Two qubits with ZZ coupling, and one mode with anisotropic coupling

With Pauli matrices X, Y, Z and an untruncated oscillator a, in units of a's quantum,
H = 0.25Z₁ + 0.5Z₂ + 0.25Z₁Z₂ + a†a + [(0.5X₁ + 0.25iY₁ + 0.25X₂ + 0.125iY₂)a† + h.c.].
Bound the ground energy E from below, by sums of squares and by constraints on the ground state's moments.

Bounds are rounded outwards (lower ones down, upper ones up). Gaps and percentages come from the printed numbers, unless stated otherwise.

H is real and commutes with Z₁Z₂(−1)^(a†a). A Ritz state with up to 8 quanta gives E ≤ −1.04415027, which is S ≈ 0.544 below the uncoupled level at −0.500. Dropping the square A†A with A = 0.5X₁ + 0.25iY₁ + 0.25X₂ + 0.125iY₂ + a leaves −0.390625 + 0.5Z₁ + 0.5625Z₂ − 0.25(X₁X₂ − Z₁Z₂) − 0.0625Y₁Y₂, so E ≥ −1.2196, a gap of 0.32 S.

Any other squares A†A may be dropped too, if what remains acts on the qubits alone. Letting A combine a, a† and qubit operators of the same symmetry gives −1.0657, closing 88% of that gap. Further terms in A, the best pair first, with the runners-up in brackets:
Z₁a and Z₁a†: −1.0472, 98% closed (in their place, the pair with X₁X₂a would reach about −1.0509 and that with Z₁Z₂a −1.0535).
iX₁Y₂a and iX₁Y₂a†: −1.0454, 99% closed (in their place, the pair with Y₁Y₂a would reach about −1.0454 and that with Z₂a −1.0463).
Z₂a and Z₂a†: −1.044174, 99.99% closed (in their place, the pair with X₁X₂a would reach about −1.044199 and that with iY₁X₂a −1.044395).

Pruned and rounded, such a certificate is H = R + Σ Qᵢⱼvᵢ†vⱼ, with Q positive semidefinite and given by its lower triangle:
v = (X₁, iY₁, X₂, iY₂, X₁Z₂, iZ₁Y₂, a, a†, Z₁a, Z₁a†),
Q = [0.28; −0.111, 0.216; 0.15, 0.019, 0.131; −0.171, 0.072, −0.119, 0.197; 0.128, −0.098, 0.066, −0.145, 0.122; −0.067, 0.04, −0.033, 0.049, −0.04, 0.02; 0.199, 0.2, 0.202, 0.016, −0.085, −0.017, 0.81; 0.111, −0.088, 0.048, −0.098, 0.085, −0.033, −0.036, 0.067; −0.085, 0.128, 0.005, 0.018, −0.037, 0.026, 0.032, −0.046, 0.101; −0.047, 0.062, −0.005, 0.034, −0.037, 0.015, 0.046, −0.032, 0.036, 0.022].
Expanding reproduces H's terms with oscillators, for example:
X₁a: 0.199 + 0.111 + 0.128 + 0.062 = 0.5
iY₁a: 0.085 − 0.047 − 0.2 − 0.088 = −0.25
X₂a: 0.202 + 0.048 = 0.25
iY₂a: −0.016 − 0.098 − 0.026 + 0.015 = −0.125
a†a: 0.81 + 0.067 + 0.101 + 0.022 = 1
X₁Z₂a: −0.085 + 0.085 = 0
iY₁Z₂a: 0.037 − 0.037 = 0
Z₁X₂a: 0.005 − 0.005 = 0
iZ₁Y₂a: −0.018 + 0.034 + 0.017 − 0.033 = 0
a²: −0.036 + 0.036 = 0
What remains is R = −1.055 − 0.006(Z₁ − Z₂) − 0.01(X₁X₂ + Y₁Y₂) − 0.012Z₁Z₂, whose lowest eigenvalue gives E ≥ −1.067. This short version closes 87% of the first gap.

Allowing every A that is linear in the oscillator is the same as minimizing ⟨H⟩ over moments of degree 2 with all ⟨A†A⟩ ≥ 0, and gives −1.0441575. An eigenstate also has ⟨[H, O]⟩ = 0, which that optimum violates. Of the most violated cases, these four gain most, with shares from unrounded bounds:
[H, Z₁X₂a] = −0.25Z₁ − 0.25X₁X₂ − 0.5iY₁X₂ + 0.125Z₁Z₂ + 0.5iY₂a − Z₁X₂a + iZ₁Y₂a + 0.5(X₁X₂a² − X₁X₂a†a) − i(Y₁X₂a² + Y₁X₂a†a) − 0.25(Z₁Z₂a² − Z₁Z₂a†a) has the mean 6.6e-4. Imposed alone, it closes 1.4% of what is left.
[H, X₁Z₂a] = −0.5Z₂ − 0.125X₁X₂ − 0.25iX₁Y₂ + 0.25Z₁Z₂ + 0.5iY₁a − X₁Z₂a + 0.5iY₁Z₂a + 0.25(X₁X₂a² − X₁X₂a†a) − 0.5i(X₁Y₂a² + X₁Y₂a†a) − 0.5(Z₁Z₂a² − Z₁Z₂a†a) has the mean −4.4e-4. Imposed alone, it closes under 1% of what is left.
[H, iY₂a] = 0.125 − 0.25Z₂ − 0.5iX₁Y₂ + 0.25Y₁Y₂ + X₂a − iY₂a + 0.5Z₁X₂a − 0.5(Z₂a² + Z₂a†a) has the mean 5.6e-4. Imposed alone, it closes under 1% of what is left.
[H, X₂a] = −0.25 + 0.125Z₂ − 0.5X₁X₂ − 0.25iY₁X₂ − X₂a + iY₂a + 0.5iZ₁Y₂a − 0.25(Z₂a² − Z₂a†a) has the mean 3.5e-4. Imposed alone, it closes under 1% of what is left.
A ground state has ⟨O†[H, O]⟩ ≥ 0 as well, since O cannot lower its energy. One case limits the fourth moment:
O = a²: ⟨X₁a†²a + 0.5iY₁a†²a + 0.5X₂a†²a + 0.25iY₂a†²a + 2a†²a²⟩ ≤ 0.

In the table O runs over the products whose commutator fits the degree, and ⟨Oᵢ†[H, Oⱼ]⟩ is a positive matrix.
constraints | moments | lower bound | gap/S | time
degree 2: squares | 27 | −1.0441575 | 1.3e-5 | 10 ms
and [H, O] | 27 | −1.0441520 | 3.2e-6 | 10 ms
and O†[H, O] | 27 | −1.0441520 | 3.2e-6 | 30 ms
degree 4: squares alone | 65 | −1.0441575 | 1.3e-5 | 40 ms
and O†[H, O] for O = a² | 65 | −1.0441516 | 2.4e-6 | 30 ms
and [H, O] | 65 | −1.04415108 | 1.5e-6 | 30 ms
and O†[H, O] | 65 | −1.04415032* | 9.2e-8 | 0.1 s
*Proved, but the solver was too inaccurate to tell whether these constraints give more.
Squares of degree 4 alone gain nothing, as their quartic terms cannot cancel. The solver's residuals are bounded with the ground state's ‖aᵏψ‖ ≤ 1.125ᵏ, which follows from taking those powers for O. Maximizing ⟨H⟩ under the last row's constraints gives E ≤ −1.0441502 with no trial state.

With ⟨H⟩ held below the Ritz bound, the sixth row encloses these moments of the equal mixture of ground states:
moment | first row's optimum (uncertified) | proved
⟨Z₁⟩ | −0.495 | [−0.4952, −0.4951]
⟨Z₂⟩ | −0.842 | [−0.8417, −0.8416]
⟨Z₁Z₂⟩ | 0.422 | [0.4216, 0.4218]
⟨X₁a⟩ | −0.558 | [−0.5584, −0.5583]
⟨iY₁a⟩ | 0.343 | [0.3424, 0.3425]
⟨X₂a⟩ | −0.379 | [−0.3788, −0.3787]
⟨iY₂a⟩ | 0.211 | [0.2113, 0.2114]
⟨a²⟩ | 0.262 | [0.2618, 0.2619]
⟨a†a⟩ | 0.367 | [0.3668, 0.3669]